A sum of squares for two coupled anharmonic coordinates

(a) A particle in two dimensions has H = −∇² + V with V = 9x⁴ − x³y/4 + x²y² + 2y⁴ (ħ²/2m = 1). E₀ is its lowest energy. Enclose E₀ between a sum of squares and a Gaussian.
(b) As in (a), with V = 9x⁴ − x³y/4 + x²y² + 9y⁴.

Bounds are rounded outwards (lower ones down, upper ones up). Gaps and percentages come from the rounded numbers as printed.

(a) For any real vector field W, H = ΣAᵢ†Aᵢ + U with Aᵢ = ∂ᵢ + Wᵢ and U = V + div W − |W|². So E₀ ≥ min U.

W = (3x/2, 3y/2) has div W = 3 and |W|² = 9x²/4 + 9y²/4, so
  U = 9x⁴ − x³y/4 + x²y² + 2y⁴ − 9x²/4 − 9y²/4 + 3
    = 9(x² − xy/72 + y²/36 − 1/8)² + (287/144)(xy/574 + y² − 45/82)² + (143/287)(xy − 63/2288)² + 82689/36608
and E₀ ≥ 82689/36608 > 2.25.

W = (2x, 3y/2) has div W = 7/2 and |W|² = 4x² + 9y²/4, so
  U = 9x⁴ − x³y/4 + x²y² + 2y⁴ − 4x² − 9y²/4 + 7/2
    = 9(x² − xy/72 + y²/24 − 17/72)² + (127/64)(xy/381 + y² − 199/381)² + (1135/4572)(xy − 49/454)² + x²/4 + 8913/3632
and E₀ ≥ 8913/3632 > 2.45.

Upper bound. Let ψ² be Gaussian with covariance C = [[α, κ], [κ, β]] and mean 0, so that its kinetic energy is tr C⁻¹/4. Here ⟨V⟩ = 27α² − 3ακ/4 + αβ + 2κ² + 6β². With α = 1/6, β = 1/4 and κ = 0, E₀ ≤ (3/2 + 1) + (3/4 + 1/24 + 3/8) = 11/3 < 3.67.

So 2.45 ≤ E₀ ≤ 3.67, a gap of 34% of the zero-point energy. Numerically (uncertified) E₀ ≈ 3.590. On the same scale the lower bounds 2.25 and 2.45 miss it by 37% and 32%, and the upper by 2.2%.

(b) W = (2x, 2y) has div W = 4 and |W|² = 4x² + 4y², so
  U = 9x⁴ − x³y/4 + x²y² + 9y⁴ − 4x² − 4y² + 4
    = 9(x² − xy/72 − 2/9)² + 9(y² − 2/9)² + (575/576)(xy − 16/575)² + 16096/5175
and E₀ ≥ 16096/5175 > 3.11.

Upper bound. Here ⟨V⟩ = 27α² − 3ακ/4 + αβ + 2κ² + 27β². With α = 1/6, β = 1/6 and κ = 0, E₀ ≤ (3/2 + 3/2) + (3/4 + 1/36 + 3/4) = 163/36 < 4.53.

So 3.11 ≤ E₀ ≤ 4.53, a gap of 32% of the zero-point energy. Numerically (uncertified) E₀ ≈ 4.441. On the same scale the lower bound misses it by 30%, and the upper by 2.0%.